A one-particle bond with moving nuclei: masses 18, 12 and 1 and charges 2/3, 2/3 and −1

In the 3D continuum (ħ = 1), three particles with masses 18, 12 and 1 and charges 2/3, 2/3 and −1 have
H = p₁²/36 + p₂²/24 + p₃²/2 + 4/(9r₁₂) − 2/(3r₁₃) − 2/(3r₂₃).
E is the bottom of the spectrum at zero total momentum.

Final and intermediate bounds are rounded outwards (lower ones down, upper ones up) unless uncertified, with their coefficients and those of P rounded in the safe direction. Gaps come from the printed bounds.

1. Trial states. Any state's mean energy bounds E from above. With R = r₁₂, take ψ² = Rⁿ exp(−r₁₃ − r₂₃ − (b − 1)R). Integrating out particle 3 leaves R the weight (3 + 3R + R²)Rⁿ⁺²e^(−bR), and a factor 1/r₁₃ replaces the bracket by 3 + 3R. Below, the integrals are in units of n!/bⁿ⁺¹. By parts, ψ = e^(−F) has ⟨pᵢ²⟩ = ⟨∇ᵢ²F⟩/2. With ⟨1/r₂₃⟩ = ⟨1/r₁₃⟩, that gives ⟨p₃²⟩ = ⟨1/r₁₃⟩ and ⟨p₁²⟩ = ⟨p₂²⟩ = ⟨2/r₁₃ + 2(b − 1)/R − n/R²⟩/4. The kinetic energy is T = (77/144)⟨1/r₁₃⟩ + (2(b − 1)⟨1/R⟩ − n⟨1/R²⟩)/57.6, and the net attraction is V = (4/3)⟨1/r₁₃⟩ − (4/9)⟨1/R⟩. The best dilation gives −V²/(4T). A scan up to n = 24 suggests the last of these:
n = 0, b = 1.4: the norm is 6/1.4² + 18/1.4³ + 24/1.4⁴ ≈ 15.86839, and ⟨1/r₁₃⟩ ≈ (6/1.4² + 18/1.4³)/15.86839 ≈ 0.606299 and ⟨1/R⟩ ≈ (3/1.4 + 6/1.4² + 6/1.4³)/15.86839 ≈ 0.465748.
So T ≤ 0.33068, V ≥ 0.60139 and E ≤ −0.60139²/(4·0.33068) ≤ −0.2734.
n = 1, b = 1.85: the norm is 18/1.85² + 72/1.85³ + 120/1.85⁴ ≈ 26.8754, and ⟨1/r₁₃⟩ ≈ (18/1.85² + 72/1.85³)/26.8754 ≈ 0.61881, ⟨1/R⟩ ≈ (6/1.85 + 18/1.85² + 24/1.85³)/26.8754 ≈ 0.45741 and ⟨1/R²⟩ ≈ (3 + 6/1.85 + 6/1.85²)/26.8754 ≈ 0.29753.
So T ≤ 0.33923, V ≥ 0.62178 and E ≤ −0.62178²/(4·0.33923) ≤ −0.2849.
n = 4, b = 3.2: the norm is 90/3.2² + 630/3.2³ + 1680/3.2⁴ ≈ 44.0369, and ⟨1/r₁₃⟩ ≈ (90/3.2² + 630/3.2³)/44.0369 ≈ 0.63617, ⟨1/R⟩ ≈ (15/3.2 + 90/3.2² + 210/3.2³)/44.0369 ≈ 0.45156 and ⟨1/R²⟩ ≈ (3 + 15/3.2 + 30/3.2²)/44.0369 ≈ 0.24110.
So T ≤ 0.35793, V ≥ 0.64753 and E ≤ −0.64753²/(4·0.35793) ≤ −0.2928.

2. Fixed nuclei, from below. Dropping p₁² and p₂² can only lower E (Brattsev and Epstein). With r₁ and r₂ for r₁₃ and r₂₃, in units of length 3/2, and since 2/3 > 0.666, E is at least 4/9 times the least value of ε + 0.666/R, where ε is the lowest level of h = −∇²/2 − 1/r₁ − 1/r₂ with centres R apart. Put ξ = (r₁ + r₂)/R, η = (r₂ − r₁)/R, x = η² and ψ = (ξ + c)^σ·e^(−pξ)P(x), with σ = 2R/(2p) − 1. Then hψ/ψ + 2p²/R² = (GP/P − f)/(2r₁r₂), where y = 1/(ξ + c),
f = σ[2pc + σ + 1 − 2(p(c² − 1) + cσ)y + (σ − 1)(c² − 1)y²] and GP = (1 − x)(p²P − 2P′ − 4xP″) + 4xP′.
By Barta's inequality, P > 0 and GP ≥ P·max f prove that h is at least −2p²/R². P comes from the power series, and a polynomial is nonnegative on [0, 1] if its coefficients' running sums are.
R = 0.98, p = 0.842: σ = 1.96/1.684 − 1 ≈ 0.16390, and c = 0.926 gives f ≤ 0.4464 − 0.0104y + 0.0196y² ≤ 0.4464 for 0 < y ≤ 1/1.926. P = 1 + 0.13x has GP − 0.4464P = 0.002564 + 0.10516932x − 0.09216532x² ≥ 0. So R²ε ≥ −1.417928.
R = 2, p = 1.49: σ = 4/2.98 − 1 ≈ 0.34228, and c = 0.9 gives f ≤ 1.378 − 0.017y + 0.043y² ≤ 1.381 for 0 < y ≤ 1/1.9. P = 1 + 0.41x + 0.05x² has GP − 1.381P = 0.0191 − 0.016069x + 0.131714x² − 0.111005x³ ≥ 0. So R²ε ≥ −4.4402.
R = 3.3, p = 2.2: σ = 6.6/4.4 − 1 = 0.5, and c = 0.9 gives f ≤ 2.73 − 0.032y + 0.048y² ≤ 2.73 for 0 < y ≤ 1/1.9. P = 1 + 1.05x + 0.3x² has GP − 2.73P = 0.01 + 0.0755x + 1.551x² − 1.452x³ ≥ 0. So R²ε ≥ −9.68.

3. Between those distances. R²ε is concave, since in units of R the operator R²h is linear in R. So it lies above its chords, and for U = ε + 0.666/R:
R ≤ 0.58: the united atom gives R²ε ≥ −2R², and U ≥ −0.852.
0.58 to 0.98: R²ε ≥ 0.407 − 1.863R, so U ≥ 0.407/R² − 1.197/R ≥ −0.881, with the minimum at R ≈ 0.680.
0.98 to 2: R²ε ≥ 1.486 − 2.964R, so U ≥ 1.486/R² − 2.298/R ≥ −0.889, with the minimum at R ≈ 1.29.
2 to 3.3: R²ε ≥ 3.621 − 4.031R, so U ≥ 3.621/R² − 3.365/R ≥ −0.782, with the minimum at R ≈ 2.15.
R ≥ 3.3: ε rises with R (Lieb and Simon), so U ≥ −9.68/3.3² ≥ −0.889.
So E ≥ −(4/9)·0.889 = −889/2250 ≥ −0.3952.

Result: −0.3952 ≤ E ≤ −0.2928. The gap is 35.0% of the trial state's total binding, 0.2928. The continuum starts with the atom of particles 1 and 3, at −(18/19)·(2/3)²/2 = −4/19. So the system is bound by at least 0.0822, against 0.0628 from n = 0. The exact fixed-nucleus curve, which guided each R and p, would give −0.360 as the lower bound (uncertified).

Second case. Three particles with masses 18, 12 and 1 and charges 0.8, 0.8 and −1 have
H = p₁²/36 + p₂²/24 + p₃²/2 + 0.64/r₁₂ − 0.8/r₁₃ − 0.8/r₂₃.

1. Trial states. The kinetic energy is T = (77/144)⟨1/r₁₃⟩ + (2(b − 1)⟨1/R⟩ − n⟨1/R²⟩)/57.6, and the net attraction is V = 1.6⟨1/r₁₃⟩ − 0.64⟨1/R⟩. The best dilation gives −V²/(4T). A scan up to n = 24 suggests the last of these:
n = 0, b = 1.23: the norm is 6/1.23² + 18/1.23³ + 24/1.23⁴ ≈ 24.12434, and ⟨1/r₁₃⟩ ≈ (6/1.23² + 18/1.23³)/24.12434 ≈ 0.565354 and ⟨1/R⟩ ≈ (3/1.23 + 6/1.23² + 6/1.23³)/24.12434 ≈ 0.399150.
So T ≤ 0.30550, V ≥ 0.64911 and E ≤ −0.64911²/(4·0.30550) ≤ −0.3447.
n = 1, b = 1.7: the norm is 18/1.7² + 72/1.7³ + 120/1.7⁴ ≈ 35.2510, and ⟨1/r₁₃⟩ ≈ (18/1.7² + 72/1.7³)/35.2510 ≈ 0.59242, ⟨1/R⟩ ≈ (6/1.7 + 18/1.7² + 24/1.7³)/35.2510 ≈ 0.41539 and ⟨1/R²⟩ ≈ (3 + 6/1.7 + 6/1.7²)/35.2510 ≈ 0.24412.
So T ≤ 0.32264, V ≥ 0.68202 and E ≤ −0.68202²/(4·0.32264) ≤ −0.3604.
n = 5, b = 3.3: the norm is 126/3.3² + 1008/3.3³ + 3024/3.3⁴ ≈ 65.1185, and ⟨1/r₁₃⟩ ≈ (126/3.3² + 1008/3.3³)/65.1185 ≈ 0.60842, ⟨1/R⟩ ≈ (18/3.3 + 126/3.3² + 336/3.3³)/65.1185 ≈ 0.40502 and ⟨1/R²⟩ ≈ (3 + 18/3.3 + 42/3.3²)/65.1185 ≈ 0.18906.
So T ≤ 0.34127, V ≥ 0.71425 and E ≤ −0.71425²/(4·0.34127) ≤ −0.3737.

2. Fixed nuclei, from below. With r₁ and r₂ for r₁₃ and r₂₃, in units of length 5/4, E is at least 0.64 times the least value of ε + 0.8/R, where ε is the lowest level of h = −∇²/2 − 1/r₁ − 1/r₂ with centres R apart.
R = 1.2, p = 0.997: σ = 2.4/1.994 − 1 ≈ 0.20361, and c = 0.92 gives f ≤ 0.6186 − 0.0139y + 0.0250y² ≤ 0.6186 for 0 < y ≤ 1/1.92. P = 1 + 0.187x has GP − 0.6186P = 0.001409 + 0.198192483x − 0.185879683x² ≥ 0. So R²ε ≥ −1.988018.
R = 2.5, p = 1.77: σ = 5/3.54 − 1 ≈ 0.41243, and c = 0.9 gives f ≤ 1.897 − 0.028y + 0.047y² ≤ 1.897 for 0 < y ≤ 1/1.9. P = 1 + 0.617x + 0.111x² has GP − 1.897P = 0.0019 − 0.0003497x + 0.4241856x² − 0.3477519x³ ≥ 0. So R²ε ≥ −6.2658.
R = 4.3, p = 2.68: σ = 8.6/5.36 − 1 ≈ 0.60448, and c = 0.9 gives f ≤ 3.886 − 0.042y + 0.046y² ≤ 3.886 for 0 < y ≤ 1/1.9. P = 1 + 1.64x + 0.67x² + 0.12x³ has GP − 3.886P = 0.0164 + 0.023696x + 0.229452x² + 0.62336x³ − 0.861888x⁴ ≥ 0. So R²ε ≥ −14.3648.

3. Between those distances. R²ε is concave, since in units of R the operator R²h is linear in R. So it lies above its chords, and for U = ε + 0.8/R:
R ≤ 0.64: the united atom gives R²ε ≥ −2R², and U ≥ −0.75.
0.64 to 1.2: R²ε ≥ 0.517 − 2.088R, so U ≥ 0.517/R² − 1.288/R ≥ −0.803, with the minimum at R ≈ 0.803.
1.2 to 2.5: R²ε ≥ 1.961 − 3.291R, so U ≥ 1.961/R² − 2.491/R ≥ −0.792, with the minimum at R ≈ 1.57.
2.5 to 4.3: R²ε ≥ 4.984 − 4.500R, so U ≥ 4.984/R² − 3.7/R ≥ −0.687, with the minimum at R ≈ 2.69.
R ≥ 4.3: ε rises with R (Lieb and Simon), so U ≥ −14.3648/4.3² ≥ −0.777.
So E ≥ −0.64·0.803 ≥ −0.5140.

Result: −0.5140 ≤ E ≤ −0.3737. The gap is 37.5% of the trial state's total binding, 0.3737. The continuum starts with the atom of particles 1 and 3, at −(18/19)·0.8²/2 = −144/475. So the system is bound by at least 0.0705, against 0.0415 from n = 0. The exact fixed-nucleus curve would give −0.458 as the lower bound (uncertified).